Partition function of an Ising spin glass on the complete bipartite graph K(3,4)

Spins σ = ±1 on sites a to g have H = −ΣJσσ′ over 12 bonds.
J = 1: af
J = −1: ad, ae, ag, bd, be, cg
J = 3: cd, cf
J = −3: bf, bg, ce
Bound ln Z at kT = 4.

Bounds are rounded outwards (lower ones down, upper ones up), and the gaps between them come from the printed numbers.

As a trial state, keep only the tree ae, bf, bg, cd, ce, cf. Correlations multiply along it, with t₁ = tanh(1/4) = 0.2449 and t₃ = tanh(3/4) = 0.6351, so the other bonds' J⟨σσ⟩ are: ad via ec, −t₁t₃²; af via ec, t₁t₃²; ag via ecfb, −t₁t₃⁴; bd via fc, t₃³; be via fc, −t₃³; cg via fb, −t₃³. Gibbs–Bogoliubov adds (−t₃³ − t₁t₃⁴)/T to 7 ln 2 + ln cosh(1/4) + 5 ln cosh(3/4), so ln Z ≥ 6.100. Retuning the tree's correlations gives 6.113, with ce moving most, to −0.57.

If a random tree contains each bond with probability ρ, then H is the mean of tree models with couplings J/ρ, and convexity bounds ln Z from above. With the two trees
ae, af, ag, be, cd, cg
ad, bd, bf, bg, ce, cf
equally likely, ln Z ≤ 7 ln 2 + (7/2) ln cosh(1/2) + (5/2) ln cosh(3/2) ≤ 7.412. Weighting all spanning trees by Π|J| makes ρ = |J| times the effective resistance: it runs from 185/554 on cg to about 0.71 on bg. The unrounded values give 7.156.

Any n sites can hold Σρ ≤ n − 1, and within that limit the best ρ evens out |J|/ρ. The densest part is the whole graph, with Σ|J| = 22 for six tree bonds. So ln Z ≤ 7 ln 2 + 6 ln cosh(11/12) ≤ 7.084, whatever the signs.

Splitting Z by the relative signs of some spins merges them into one, which feels the sum of their fields. Each line bounds one branch's ln Z with its own best ρ, after any constant ΣJσσ′/T among the merged spins.
b = c: field 2d − 4e − 4g; 6 ln 2 + 2 ln cosh(1) + 2 ln cosh(5/8) + ln cosh(1/4) ≤ 5.425
b = −c: field −4d + 2e − 6f − 2g; 6 ln 2 + ln cosh(3/2) + ln cosh(1) + 3 ln cosh(2/3) ≤ 6.071
b = c = a: field d − 5e + f − 5g; 5 ln 2 + 2 ln cosh(5/4) + 2 ln cosh(1/4) ≤ 4.800
b = c = −a: field 3d − 3e − f − 3g; 5 ln 2 + 3 ln cosh(3/4) + ln cosh(1/4) ≤ 4.272
b = −c = a: field −5d + e − 5f − 3g; 5 ln 2 + 2 ln cosh(5/4) + ln cosh(3/4) + ln cosh(1/4) ≤ 5.027
b = −c = −a: field −3d + 3e − 7f − g; 5 ln 2 + ln cosh(7/4) + 2 ln cosh(3/4) + ln cosh(1/4) ≤ 5.100
The table sums Z over the branches, giving each its own retuned tree for the lower bound. The spins are picked greedily for the upper bound, in an untimed search. Gaps are relative to ln Z − 7 ln 2, which by enumeration is 1.381.
spins merged | ln Z ≥ | ln Z ≤ | gap | time
bc | 6.191 | 6.493 | 22% | 0.05 s
bca | 6.233 | 6.234 | 0.072% | <0.01 s

Of 18 rings of 4 bonds, 10 are frustrated. Enumeration gives the levels −14 (×4), −12 (×6), −10 (×6), −8 (×10), … and ln Z = 6.233. Bethe's choice ρ = 1 gives 6.360, which the bounds already show to be too high. At other temperatures, without branching, ln Z is bounded as follows.
T | tree ≥ | exact | reweighted ≤
16 | 4.94 | 4.95 | 5.01
8 | 5.19 | 5.24 | 5.47
2 | 8.85 | 9.05 | 11.85
1 | 15.45 | 15.60 | 22.70